# Finding the square that refutes an approximate density matrix: 6 electrons in 5 orbitals of carbonyl sulfide with its O–C–S angle at 105°

Carbonyl sulfide (COS, SMILES O=C=S), with its O–C–S angle set to 105°. It lies in the xy plane. Bond lengths in Å: O–C 1.15; C–S 1.54. We keep 6 electrons in 5 localized RHF/6-31G orbitals, and freeze the other 24. Filled in the mean field: 1 = π(O–C), 2 = πz(O–C), 3 = πz(C–S). Empty: 4 = πz*(O–C–S), 5 = π*(O–C).

H = Σ h_pq E_pq + ½ Σ (pq|rs) (E_pq E_rs − δ_qr E_ps), where E_pq = a†_p↑ a_q↑ + a†_p↓ a_q↓. It is defined by these rounded integrals, in units of 10 millihartree, with h_pq = h_qp and (pq|rs) = (qp|rs) = (rs|pq). Any others are zero.
h11 = −294, h22 = −301, h33 = −200, h44 = −216, h55 = −246, h15 = −27, h23 = −13, h24 = −20, h34 = 28
(11|11) = 57, (11|22) = 56, (11|33) = 29, (11|44) = 44, (11|55) = 55, (22|22) = 69, (22|33) = 28, (22|44) = 44, (22|55) = 51, (33|33) = 42, (33|44) = 37, (33|55) = 31, (44|44) = 48, (44|55) = 47, (55|55) = 58
(12|12) = 2, (14|14) = 2, (15|15) = 18, (23|23) = 1, (24|24) = 10, (25|25) = 2, (34|34) = 9, (35|35) = 1, (45|45) = 2
(11|15) = 7, (11|23) = 1, (11|24) = 6, (11|34) = −9, (22|15) = 14, (22|23) = −1, (22|24) = 13, (22|34) = −9, (33|15) = −3, (33|24) = −4, (33|34) = 3, (44|15) = −4, (44|23) = 3, (44|24) = −3, (44|34) = −8, (55|23) = 2, (55|24) = 2, (55|34) = −10
(12|25) = 1, (12|35) = −1, (12|45) = 2, (13|14) = −1, (13|45) = 1, (14|25) = 1, (14|35) = 1, (14|45) = −1, (15|23) = −3, (15|24) = 10, (15|34) = 2, (23|24) = −3, (23|34) = −3, (24|34) = 1, (35|45) = −1

Proved bounds are rounded outwards. Means, estimates and other approximate numbers below are rounded one at a time, so a list of them can miss its exact total in the last digit, and one that shows as zero may just be small.

Several common approximations to the lowest energy E of 6 electrons aren't the energy of any state, so they can fall below E. When one does, its one- and two-electron density matrices must give a negative mean to some operator that is really nonnegative. The aim is to find a simple one, a square |A|² = A†A, since the same squares are what a rigorous lower bound would need.

## A trial state

H is small enough to diagonalize numerically, so we use the ground state and its energy to choose a short trial state, allowing up to six configurations and 20 determinants in all. For an upper bound, mix these configurations, where |2↑2↓0⟩ means a†_1↑ a†_1↓ a†_2↑ a†_3↑ a†_3↓ a†_4↓ acting on the vacuum, and so on:
φ1 = |22200⟩
φ2 = |02202⟩
φ3 = |↑↑2↓↓⟩ − |↑↓2↑↓⟩ − |↓↑2↓↑⟩ + |↓↓2↑↑⟩
φ4 = |22020⟩
φ5 = |20220⟩
φ6 = |2↑2↓0⟩ − |2↓2↑0⟩
The determinant |22200⟩ has the energy −2·294 − 2·301 − 2·200 + 57 + 69 + 42 + 4·56 + 4·29 + 4·28 − 2·2 − 2·1 = −976. By the Slater–Condon rules, the lower triangle of ⟨φi|H + 976|φj⟩ is
φ1: 0
φ2: 18, 83
φ3: 38, 36, 484
φ4: 9, 0, 0, 76
φ5: 10, 0, 36, 1, 121
φ6: 0, 0, −64, 6, −32, 112
Take ψ = 100 φ1 − 17 φ2 − 6 φ3 − 10 φ4 − 7 φ5 − 4 φ6. Then ⟨ψ|H + 976|ψ⟩ = −75944 and ⟨ψ|ψ⟩ = 10614, so E ≤ −976 − 75944/10614 ≤ −983.15.

## Three approximations

For each excited configuration φk, let v be its matrix element with φ1, d its diagonal element in the matrix above, and s = ⟨φk|φk⟩. Second-order (Epstein–Nesbet) perturbation theory gives it the amplitude −v/d and lowers the energy by v²/d. Treating the excitations as independent solves each 2 × 2 problem with φ1 exactly, which lowers the energy by √((d/2s)² + v²/s) − d/2s. The coupled electron pair approximation CEPA(0) keeps the couplings between the excitations, and solves Σ_l K_kl t_l = −v_k, with K the excited configurations' block of the matrix above. Each excitation then lowers the energy by −v t. We confine all three methods to these configurations, which we picked from the single and double excitations of φ1 in the ground state.

| configuration | v | d | s | second order | independent | CEPA(0) t | −v t |
| --- | --- | --- | --- | --- | --- | --- | --- |
| φ2 | 18 | 83 | 1 | 3.90 | 3.74 | −0.1883 | 3.39 |
| φ3 | 38 | 484 | 4 | 2.98 | 2.91 | −0.0659 | 2.50 |
| φ4 | 9 | 76 | 1 | 1.07 | 1.05 | −0.113 | 1.02 |
| φ5 | 10 | 121 | 1 | 0.83 | 0.82 | −0.076 | 0.76 |
| φ6 | 0 | 112 | 2 | 0.00 | 0.00 | −0.053 | 0.00 |

The energies are about −984.78 from second-order perturbation theory, −984.52 from independent excitations and −983.67 from CEPA(0). Diagonalizing gives E ≈ −983.92 (computed, not proved), so two of them are too low. Consider second-order perturbation theory.

## Its density matrices

For u = φ1 + t φk, and E₁ the energy of φ1, ⟨u|H − E₁|u⟩ is 2tv + t²d, which is −v²/d at t = −v/d. So the method's energy is Σ w ⟨u|H|u⟩ for these unnormalized vectors u and weights w, with the amplitudes rounded:
u1 = φ1 − 0.217 φ2, with w = 1
u2 = φ1 − 0.079 φ3, with w = 1
u3 = φ1 − 0.118 φ4, with w = 1
u4 = φ1 − 0.083 φ5, with w = 1
u5 = φ1, with w = −3.092866
The last weight makes Σ w ⟨u|u⟩ = 1. With these rounded amplitudes, taking the means of all one- and two-electron operators by the same rule gives the energy −984.78 and the occupations (1.881, 1.961, 1.972, 0.067, 0.119), after rounding. Only φ1 has a negative weight. So a square can be negative only if it is smaller on the other vectors, taken together, than on φ1, for their lengths.

## The search

Let P_pp = a_p↓ a_p↑ and P_pq = a_q↓ a_p↑ + a_p↓ a_q↑ remove singlet pairs, let R_pq = (√2 a_q↑ a_p↑, a_q↓ a_p↑ + a_q↑ a_p↓, √2 a_q↓ a_p↓) remove a triplet pair, and let S_pq = ½ a_p† σ a_q, with σ the Pauli matrices. Write P12 for P_pq with p = 1 and q = 2, and so on, and sum a vector's square over its components. Squares of the P and R make up the D condition, those of their adjoints the Q condition, and those of the E and S the G condition. In each of the six types P, R, P†, R†, E and S, start from an operator A that annihilates φ1, and an operator B that takes φ1, or another configuration, to the same place as A takes an excited configuration. The mean of |A + cB|² is least at c = −⟨A†B⟩/⟨B†B⟩, where it is ⟨A†A⟩ − ⟨A†B⟩²/⟨B†B⟩. To find such pairs, compute these means for every A that annihilates φ1 and every B of its type that doesn't, apart from the E_pp and S_pp.

Of the 22 pairs with |⟨A†B⟩| > 0.02 and ⟨B†B⟩ > 0.1, the table has the eight with the largest ⟨A†B⟩²/⟨B†B⟩, taking at most two of each type.

| A | B | ⟨A†A⟩ | ⟨A†B⟩ | ⟨B†B⟩ | least mean |
| --- | --- | --- | --- | --- | --- |
| P55 | P11 | 0.04709 | −0.21700 | 0.92795 | −0.0037 |
| R45 | R12 | 0.03745 | 0.47400 | 5.56379 | −0.0029 |
| P11† | P55† | 0.04709 | −0.21700 | 0.92795 | −0.0037 |
| R12† | R45† | 0.0374 | 0.4740 | 5.4803 | −0.0036 |
| E15 | E51 | 0.1441 | −0.4340 | 1.9058 | 0.0453 |
| E24 | E51 | 0.0637 | −0.3160 | 1.9058 | 0.0113 |
| S15 | S51 | 0.0706 | 0.3255 | 1.3919 | −0.0055 |
| S34 | S43 | 0.0209 | 0.1770 | 1.4501 | −0.0007 |

An operator can take part in several excitations, and then it needs a partner for each. So in each type, take up to ten operators from the leading pairs, and try every set of two to four of them that has an A and a B and is connected by means above 0.02 in size. The best set is the one whose matrix of means ⟨X†Y⟩ has the lowest eigenvalue, after a penalty for each extra operator. Of the 29 sets tried, here is the best in each type, unless it has only two operators, with the lower triangle of its matrix of means.

For adding a singlet pair:
P22†: 0.0069
P33†: 0.0000, 0.0139
P44†: −0.0830, −0.1180, 0.9542
Before rounding, its lowest eigenvalue is about −0.0105.

For moving an electron:
E15: 0.1441
E24: 0.0000, 0.0637
E42: −0.3160, −0.1660, 1.9584
E51: −0.4340, −0.3160, 0.0000, 1.9058
Before rounding, its lowest eigenvalue is about −0.0934.

## A negative square

Among the best sets of each type, the most negative eigenvalue is about −0.0934, and comes from moving an electron. Rounding its eigenvector gives the square
|E15 + E24 + 0.23 E42 + 0.37 E51|²
Its matrix elements ⟨u|·|u⟩ in u1, u2, u3, u4 and u5 are about 0.157600, 0.109732, 0.383412, 0.318904 and 0.379600. With their weights these add up to about −0.20440, and exact arithmetic confirms that the sum is negative. In ψ, which is a real state, the same square has the mean 0.04336.

## Result

So it is proved that no state, pure or mixed, has these density matrices: they break the G condition. The lowest eigenvalues of the whole D, Q and G matrices, in these operators, are about −0.0035, −0.0105 and −0.0934. Imposing all three conditions and minimizing gives a lower bound of about −984.37 (computed, not proved), which rules out the approximate energy too, by 0.41.

# The same method for 6 electrons in 5 orbitals of carbonyl sulfide with its O–C–S angle at 125°

Carbonyl sulfide (COS, SMILES O=C=S), with its O–C–S angle set to 125°. It lies in the xy plane. Bond lengths in Å: O–C 1.15; C–S 1.54. We keep 6 electrons in 5 localized RHF/6-31G orbitals, and freeze the other 24. Filled in the mean field: 1 = π(O–C), 2 = πz(O–C), 3 = πz(C–S). Empty: 4 = πz*(O–C–S), 5 = σ*(O–C–S).

H = Σ h_pq E_pq + ½ Σ (pq|rs) (E_pq E_rs − δ_qr E_ps), where E_pq = a†_p↑ a_q↑ + a†_p↓ a_q↓. It is defined by these rounded integrals, in units of 10 millihartree, with h_pq = h_qp and (pq|rs) = (qp|rs) = (rs|pq). Any others are zero.
h11 = −293, h22 = −294, h33 = −191, h44 = −217, h55 = −217, h15 = −24, h23 = −8, h24 = −23, h34 = 27
(11|11) = 63, (11|22) = 58, (11|33) = 26, (11|44) = 45, (11|55) = 49, (22|22) = 65, (22|33) = 26, (22|44) = 47, (22|55) = 46, (33|33) = 43, (33|44) = 35, (33|55) = 33, (44|44) = 50, (44|55) = 47, (55|55) = 52
(12|12) = 3, (14|14) = 1, (15|15) = 12, (23|23) = 2, (24|24) = 12, (25|25) = 1, (34|34) = 7, (35|35) = 1, (45|45) = 2
(11|15) = 11, (11|23) = −1, (11|24) = 10, (11|34) = −8, (22|15) = 10, (22|23) = −1, (22|24) = 12, (22|34) = −9, (33|15) = −4, (33|24) = −5, (33|34) = 4, (44|15) = −2, (44|23) = 3, (44|24) = −2, (44|34) = −8, (55|15) = −2, (55|23) = 2, (55|24) = −1, (55|34) = −7
(12|14) = 1, (12|25) = 1, (12|45) = 1, (14|25) = 1, (15|23) = −3, (15|24) = 10, (23|24) = −4, (23|34) = −2, (35|45) = −1

Several common approximations to the lowest energy E of 6 electrons aren't the energy of any state, so they can fall below E.

## A trial state

H is small enough to diagonalize numerically, so we use the ground state and its energy to choose a short trial state, allowing up to six configurations and 20 determinants in all. For an upper bound, mix these configurations, where |2↑2↓0⟩ means a†_1↑ a†_1↓ a†_2↑ a†_3↑ a†_3↓ a†_4↓ acting on the vacuum, and so on:
φ1 = |22200⟩
φ2 = |↑↑2↓↓⟩ − |↑↓2↑↓⟩ − |↓↑2↓↑⟩ + |↓↓2↑↑⟩
φ3 = |20220⟩
φ4 = |02202⟩
φ5 = |22020⟩
φ6 = |2↑2↓0⟩ − |2↓2↑0⟩
The determinant |22200⟩ has the energy −2·293 − 2·294 − 2·191 + 63 + 65 + 43 + 4·58 + 4·26 + 4·26 − 2·3 − 2·2 = −955. By the Slater–Condon rules, the lower triangle of ⟨φi|H + 955|φj⟩ is
φ1: 0
φ2: 38, 550
φ3: 12, 38, 117
φ4: 12, 38, 0, 123
φ5: 7, 0, 2, 0, 93
φ6: 0, −54, −28, 0, 4, 120
Take ψ = 100 φ1 − 6 φ2 − 9 φ3 − 8 φ4 − 7 φ5 − 4 φ6. Then ⟨ψ|H + 955|ψ⟩ = −48954 and ⟨ψ|ψ⟩ = 10370, so E ≤ −955 − 48954/10370 ≤ −959.72.

## Three approximations

| configuration | v | d | s | second order | independent | CEPA(0) t | −v t |
| --- | --- | --- | --- | --- | --- | --- | --- |
| φ2 | 38 | 550 | 4 | 2.625 | 2.577 | −0.0619 | 2.352 |
| φ3 | 12 | 117 | 1 | 1.231 | 1.218 | −0.0925 | 1.110 |
| φ4 | 12 | 123 | 1 | 1.171 | 1.160 | −0.0784 | 0.941 |
| φ5 | 7 | 93 | 1 | 0.527 | 0.524 | −0.0713 | 0.499 |
| φ6 | 0 | 120 | 2 | 0.000 | 0.000 | −0.047 | 0.000 |

The energies are about −960.55 from second-order perturbation theory, −960.48 from independent excitations and −959.90 from CEPA(0). Diagonalizing gives E ≈ −960.27 (computed, not proved), so two of them are too low. Consider second-order perturbation theory.

## Its density matrices

For u = φ1 + t φk, and E₁ the energy of φ1, ⟨u|H − E₁|u⟩ is 2tv + t²d, which is −v²/d at t = −v/d. So the method's energy is Σ w ⟨u|H|u⟩ for these unnormalized vectors u and weights w, with the amplitudes rounded:
u1 = φ1 − 0.069 φ2, with w = 1
u2 = φ1 − 0.103 φ3, with w = 1
u3 = φ1 − 0.098 φ4, with w = 1
u4 = φ1 − 0.075 φ5, with w = 1
u5 = φ1, with w = −3.044882
With these rounded amplitudes, taking the means of all one- and two-electron operators by the same rule gives the energy −960.55 and the occupations (1.962, 1.960, 1.989, 0.052, 0.038), after rounding. Only φ1 has a negative weight. So a square can be negative only if it is smaller on the other vectors, taken together, than on φ1, for their lengths.

## The search

Of the 22 pairs with |⟨A†B⟩| > 0.02 and ⟨B†B⟩ > 0.1, the table has the eight with the largest ⟨A†B⟩²/⟨B†B⟩, taking at most two of each type.

| A | B | ⟨A†A⟩ | ⟨A†B⟩ | ⟨B†B⟩ | least mean |
| --- | --- | --- | --- | --- | --- |
| P44 | P22 | 0.0162 | −0.1030 | 0.9703 | 0.0053 |
| R45 | R12 | 0.0286 | 0.4140 | 5.7930 | −0.0010 |
| P22† | P44† | 0.0106 | −0.1030 | 0.9647 | −0.0004 |
| R12† | R45† | 0.0286 | 0.4140 | 5.7593 | −0.0012 |
| E15 | E42 | 0.0573 | −0.2760 | 1.9675 | 0.0186 |
| E24 | E51 | 0.0593 | −0.2760 | 1.9808 | 0.0208 |
| S15 | S51 | 0.0144 | 0.1470 | 1.4570 | −0.0004 |
| S24 | S42 | 0.0159 | 0.1545 | 1.4471 | −0.0006 |

Of the 29 sets tried, here is the best in each type, unless it has only two operators, with the lower triangle of its matrix of means.

For adding a singlet pair:
P22†: 0.0106
P33†: 0.0000, 0.0056
P44†: −0.1030, −0.0750, 0.9647
Before rounding, its lowest eigenvalue is about −0.0082.

For moving an electron:
E15: 0.0573
E24: 0.0000, 0.0593
E42: −0.2760, −0.2060, 1.9675
E51: −0.1960, −0.2760, 0.0000, 1.9808
Before rounding, its lowest eigenvalue is about −0.0539.

## A negative square

Among the best sets of each type, the most negative eigenvalue is about −0.0539, and comes from moving an electron. Rounding its eigenvector gives the square
|E15 + E24 + 0.24 E42 + 0.23 E51|²
Its matrix elements ⟨u|·|u⟩ in u1, u2, u3, u4 and u5 are about 0.041945, 0.144460, 0.151154, 0.221595 and 0.221000. With their weights these add up to about −0.11376, and exact arithmetic confirms that the sum is negative. In ψ, which is a real state, the same square has the mean 0.01977.

## Result

So it is proved that no state, pure or mixed, has these density matrices: they break the G condition. The lowest eigenvalues of the whole D, Q and G matrices, in these operators, are about −0.0010, −0.0082 and −0.0539. Imposing all three conditions and minimizing gives a lower bound of about −960.40 (computed, not proved), which rules out the approximate energy too, by 0.15.

# The same method for 6 electrons in 5 orbitals of carbonyl sulfide with its O–C–S angle at 180°

Carbonyl sulfide (COS, SMILES O=C=S), with its O–C–S angle set to 180°. It lies in the xy plane. Bond lengths in Å: O–C 1.15; C–S 1.54. We keep 6 electrons in 5 localized RHF/6-31G orbitals, and freeze the other 24. Filled in the mean field: 1 = π(O–C), 2 = πz(O–C), 3 = πz(C–S). Empty: 4 = πz*(O–C–S), 5 = π*(O–C–S).

H = Σ h_pq E_pq + ½ Σ (pq|rs) (E_pq E_rs − δ_qr E_ps), where E_pq = a†_p↑ a_q↑ + a†_p↓ a_q↓. It is defined by these rounded integrals, in units of 10 millihartree, with h_pq = h_qp and (pq|rs) = (qp|rs) = (rs|pq). Any others are zero.
h11 = −292, h22 = −292, h33 = −186, h44 = −216, h55 = −220, h15 = −23, h23 = −7, h24 = −24, h34 = 30
(11|11) = 64, (11|22) = 59, (11|33) = 24, (11|44) = 45, (11|55) = 48, (22|22) = 64, (22|33) = 25, (22|44) = 48, (22|55) = 45, (33|33) = 43, (33|44) = 35, (33|55) = 33, (44|44) = 50, (44|55) = 46, (55|55) = 50
(12|12) = 3, (14|14) = 1, (15|15) = 13, (23|23) = 1, (24|24) = 13, (25|25) = 1, (34|34) = 8, (35|35) = 1, (45|45) = 2
(11|15) = 12, (11|23) = −1, (11|24) = 11, (11|34) = −9, (22|15) = 11, (22|23) = −1, (22|24) = 12, (22|34) = −10, (33|15) = −5, (33|23) = 1, (33|24) = −5, (33|34) = 4, (44|15) = −1, (44|23) = 3, (44|24) = −2, (44|34) = −8, (55|15) = −2, (55|23) = 2, (55|24) = −1, (55|34) = −7
(12|14) = 1, (12|25) = 1, (12|45) = 1, (14|25) = 1, (15|23) = −3, (15|24) = 10, (23|24) = −4, (23|34) = −2, (35|45) = −1

Several common approximations to the lowest energy E of 6 electrons aren't the energy of any state, so they can fall below E.

## A trial state

H is small enough to diagonalize numerically, so we use the ground state and its energy to choose a short trial state, allowing up to six configurations and 20 determinants in all. For an upper bound, mix these configurations, where |2↑2↓0⟩ means a†_1↑ a†_1↓ a†_2↑ a†_3↑ a†_3↓ a†_4↓ acting on the vacuum, and so on:
φ1 = |22200⟩
φ2 = |↑↑2↓↓⟩ − |↑↓2↑↓⟩ − |↓↑2↓↑⟩ + |↓↓2↑↑⟩
φ3 = |20220⟩
φ4 = |02202⟩
φ5 = |22020⟩
φ6 = |2↑2↓0⟩ − |2↓2↑0⟩
The determinant |22200⟩ has the energy −2·292 − 2·292 − 2·186 + 64 + 64 + 43 + 4·59 + 4·24 + 4·25 − 2·3 − 2·1 = −945. By the Slater–Condon rules, the lower triangle of ⟨φi|H + 945|φj⟩ is
φ1: 0
φ2: 38, 534
φ3: 13, 38, 112
φ4: 13, 38, 0, 112
φ5: 8, 0, 1, 0, 97
φ6: 2, −46, −26, 0, 4, 120
Take ψ = 100 φ1 − 6 φ2 − 10 φ3 − 9 φ4 − 7 φ5 − 5 φ6. Then ⟨ψ|H + 945|ψ⟩ = −57227 and ⟨ψ|ψ⟩ = 10424, so E ≤ −945 − 57227/10424 ≤ −950.48.

## Three approximations

| configuration | v | d | s | second order | independent | CEPA(0) t | −v t |
| --- | --- | --- | --- | --- | --- | --- | --- |
| φ2 | 38 | 534 | 4 | 2.7041 | 2.6515 | −0.061952 | 2.3542 |
| φ3 | 13 | 112 | 1 | 1.5089 | 1.4891 | −0.108582 | 1.4116 |
| φ4 | 13 | 112 | 1 | 1.5089 | 1.4891 | −0.09505 | 1.2357 |
| φ5 | 8 | 97 | 1 | 0.6598 | 0.6554 | −0.07883 | 0.6306 |
| φ6 | 2 | 120 | 2 | 0.0333 | 0.0333 | −0.0613 | 0.1226 |

The energies are about −951.42 from second-order perturbation theory, −951.32 from independent excitations and −950.75 from CEPA(0). Diagonalizing gives E ≈ −951.08 (computed, not proved), so two of them are too low. Consider second-order perturbation theory.

## Its density matrices

For u = φ1 + t φk, and E₁ the energy of φ1, ⟨u|H − E₁|u⟩ is 2tv + t²d, which is −v²/d at t = −v/d. So the method's energy is Σ w ⟨u|H|u⟩ for these unnormalized vectors u and weights w, with the amplitudes rounded:
u1 = φ1 − 0.071 φ2, with w = 1
u2 = φ1 − 0.116 φ3, with w = 1
u3 = φ1 − 0.116 φ4, with w = 1
u4 = φ1 − 0.082 φ5, with w = 1
u5 = φ1 − 0.017 φ6, with w = 1
u6 = φ1, with w = −4.054378
With these rounded amplitudes, taking the means of all one- and two-electron operators by the same rule gives the energy −951.42 and the occupations (1.953, 1.952, 1.987, 0.061, 0.047), after rounding. Only φ1 has a negative weight. So a square can be negative only if it is smaller on the other vectors, taken together, than on φ1, for their lengths.

## The search

Of the 36 pairs with |⟨A†B⟩| > 0.02 and ⟨B†B⟩ > 0.1, the table has the eight with the largest ⟨A†B⟩²/⟨B†B⟩, taking at most two of each type.

| A | B | ⟨A†A⟩ | ⟨A†B⟩ | ⟨B†B⟩ | least mean |
| --- | --- | --- | --- | --- | --- |
| P44 | P22 | 0.02018 | −0.11600 | 0.96580 | 0.0062 |
| R45 | R12 | 0.03025 | 0.42600 | 5.74606 | −0.0013 |
| P22† | P44† | 0.01346 | −0.11600 | 0.95908 | −0.0006 |
| R12† | R45† | 0.0302 | 0.4260 | 5.7057 | −0.0016 |
| E15 | E42 | 0.06724 | −0.28400 | 1.95964 | 0.0261 |
| E24 | E51 | 0.0684 | −0.2840 | 1.9731 | 0.0275 |
| S15 | S51 | 0.0202 | 0.1740 | 1.4496 | −0.0007 |
| S24 | S42 | 0.02018 | 0.17400 | 1.43862 | −0.0009 |

Of the 45 sets tried, here is the best in each type, unless it has only two operators, with the lower triangle of its matrix of means.

For removing a singlet pair:
P44: 0.0202
P24: 0.0000, 0.0549
P22: −0.1160, −0.0340, 0.9658
P33: −0.0820, 0.0000, 0.0000, 0.9933
Before rounding, its lowest eigenvalue is about −0.0008.

For adding a singlet pair:
P22†: 0.0135
P33†: 0.0000, 0.0067
P44†: −0.1160, −0.0820, 0.9591
Before rounding, its lowest eigenvalue is about −0.0101.

For adding a triplet pair:
R12†: 0.0302
R25†: 0.0000, 0.1127
R45†: 0.4260, 0.1020, 5.7057
Before rounding, its lowest eigenvalue is about −0.0021.

For moving an electron:
E15: 0.0672
E24: 0.0000, 0.0684
E42: −0.2840, −0.2320, 1.9596
E51: −0.2320, −0.2840, 0.0000, 1.9731
Before rounding, its lowest eigenvalue is about −0.0634.

## A negative square

Among the best sets of each type, the most negative eigenvalue is about −0.0634, and comes from moving an electron. Rounding its eigenvector gives the square
|E15 + 0.99 E24 + 0.25 E42 + 0.25 E51|²
Its matrix elements ⟨u|·|u⟩ in u1, u2, u3, u4, u5 and u6 are about 0.05231, 0.16322, 0.16259, 0.25084, 0.25128 and 0.25000. With their weights these add up to about −0.13335, and exact arithmetic confirms that the sum is negative. In ψ, which is a real state, the same square has the mean 0.02738.

## Result

So it is proved that no state, pure or mixed, has these density matrices: they break the G condition. The lowest eigenvalues of the whole D, Q and G matrices, in these operators, are about −0.0017, −0.0106 and −0.0644. Imposing all three conditions and minimizing gives a lower bound of about −951.35 (computed, not proved), which rules out the approximate energy too, by 0.07.